20 strictly correlated electrons in a dome-shaped cloud

In continuous three-dimensional space, 20 electrons have a density ρ ∝ (1 − r²/4) for r < 2. Pairs at distance d repel with w = 1/d. V is the least mean repulsion of any plan, a joint distribution of the 20 positions with density ρ.

Bounds on V are rounded outwards (lower ones down, upper ones up), and percentages come from the printed numbers unless stated otherwise. Each ⟨1/r⟩_k is rounded up.

A simple plan puts electron k in the k-th concentric shell of unit charge, in a random direction. By Newton's theorem it sees the inner ones as central charges, so V ≤ Σ(k − 1)⟨1/r⟩_k ≤ 1·1.60 + 2·1.33 + 3·1.17 + 4·1.07 + 5·0.988 + 6·0.927 + 7·0.876 + 8·0.833 + 9·0.795 + 10·0.762 + 11·0.732 + 12·0.704 + 13·0.679 + 14·0.655 + 15·0.632 + 16·0.609 + 17·0.586 + 18·0.562 + 19·0.531 ≤ 135.

Upper bounds. The mean number N(r) within r is 1, 2, … at r = 0.551, 0.702, 0.811, 0.900, 0.977, 1.05, 1.11, 1.17, 1.23, 1.29, 1.34, 1.39, 1.45, 1.50, 1.56, 1.61, 1.67, 1.74, 1.82. Cut ρ into 2000 thin shells of equal weight, deal them into 100 equally likely configurations, optimize each one's angles and rotate it at random. Placing electrons at N(r) = t, 1 + t, 2 + t, … for 0 < t < 1 gives V ≤ 117.569, the zigzag t, 2 − t, 2 + t, 4 − t, 4 + t, … gives 117.513, and annealing the deal gives 117.488 (13 s).

Lower bounds. Suppose w ≥ g = u(r) + u(r′) + Σ_{l≤L} K_l(r, r′) P_l(cos θ) at all radii and mutual angles θ, where each kernel K_l is positive semidefinite. Summed over all pairs and self-pairs, its term is a sum of squared multipole moments, which average at least those of ρ (zero for l > 0). So V ≥ 19∫ρu + ½∬ρρK₀ − ½Σ∫ρK_l(r, r). A semidefinite program finds g in 20 radial splines, and interval arithmetic checks it everywhere, lowering it slightly where needed. Gaps to the best plan are relative to its repulsion:
L | unknowns | V ≥ | gap | time | g at r = r′ = 1.3
0 | 210 | 80.281 | 32% | 6 s | 0.385
1 | 420 | 106.973 | 8.9% | 8 s | 0.543 + 0.248 cos θ
2 | 630 | 113.205 | 3.6% | 10 s | 0.594 + 0.327 cos θ + 0.117 P₂
3 | 840 | 116.283 | 1.0% | 9 s | 0.631 + 0.397 cos θ + 0.203 P₂ + 0.081 P₃
4 | 1050 | 117.125 | 0.31% | 11 s | 0.648 + 0.432 cos θ + 0.250 P₂ + 0.121 P₃ + 0.039 P₄
6 | 1470 | 117.376 | 0.095% | 17 s | 0.660 + 0.455 cos θ + 0.283 P₂ + 0.152 P₃ + 0.065 P₄ + 0.018 P₅
8 | 1890 | 117.377 | 0.094% | 24 s | 0.660 + 0.456 cos θ + 0.284 P₂ + 0.153 P₃ + 0.066 P₄ + 0.018 P₅
Terms of g under 0.0005 in size are left out.

So 117.377 ≤ V ≤ 117.488. What follows is uncertified. In the best plan, multipole fluctuations account for 4% of the unrounded gap (l = 2), 8% (l = 3), 3% (l = 4) and 2% (l = 5). The rest is any other l, w − g on the plan's pairs, and discretization.

The bound's derivative approximates the Kantorovich potential v = δV/δρ; a trap −v would balance the repulsion. The last three columns are averages over the best plan, for an electron at r and for the count within r:
r | N(r) | ρ | v − v(1.9) | r² × outward force | distance to nearest neighbour | count's variance
0.32 | 0.20 | 1.5 | 6.76 | 0.21 | 0.96 | 0.2
0.46 | 0.59 | 1.4 | 6.44 | 0.56 | 0.99 | 0.2
0.78 | 2.70 | 1.3 | 5.35 | 2.51 | 0.97 | 0.4
0.96 | 4.77 | 1.1 | 4.55 | 4.41 | 1.0 | 0.4
1.1 | 6.81 | 1.0 | 3.86 | 6.15 | 0.99 | 0.8
1.2 | 8.47 | 0.95 | 3.34 | 7.44 | 1.0 | 0.5
1.3 | 10.25 | 0.86 | 2.83 | 8.74 | 1.0 | 0.2
1.5 | 13.97 | 0.65 | 1.82 | 11.06 | 1.1 | 0.8
1.6 | 15.77 | 0.54 | 1.33 | 12.13 | 1.1 | 1.0
1.7 | 17.40 | 0.41 | 0.868 | 13.03 | 1.2 | 1.1
1.9 | 19.66 | 0.15 | 0 | 14.54 | 1.3 | 0.2

How closely the rounded series for g follow w at r = r′ = 1.3:
θ | w | L = 1 | L = 2 | L = 4 | L = 8
15° | 2.947 | 0.783 | 1.015 | 1.414 | 1.534
30° | 1.486 | 0.758 | 0.950 | 1.219 | 1.280
45° | 1.005 | 0.718 | 0.854 | 0.979 | 0.993
60° | 0.769 | 0.667 | 0.743 | 0.769 | 0.768
75° | 0.632 | 0.607 | 0.632 | 0.624 | 0.627
90° | 0.544 | 0.543 | 0.536 | 0.538 | 0.543
105° | 0.485 | 0.479 | 0.463 | 0.484 | 0.485
120° | 0.444 | 0.419 | 0.416 | 0.442 | 0.443
150° | 0.398 | 0.328 | 0.384 | 0.392 | 0.398
180° | 0.385 | 0.295 | 0.384 | 0.384 | 0.383

Each program's dual is a relaxed pair distribution. In any plan 20 + 2⟨Σ_{i<j} P_l(cos θ)⟩ is a mean square, but these distributions need to keep it nonnegative only for l ≤ L:
l | L = 1 | L = 2 | L = 4 | L = 8 | plan
1 | 0.3 | 0.03 | 0.04 | 0.03 | 0.03
2 | −166 | 1.3 | 0.2 | 0.2 | 0.3
3 | 49 | −166 | 3 | 3 | 4
4 | 154 | 150 | 1.9 | 4 | 2.1
5 | −14 | 13 | −67 | 1.1 | 0.8
6 | −84 | 123 | 124 | 6 | 14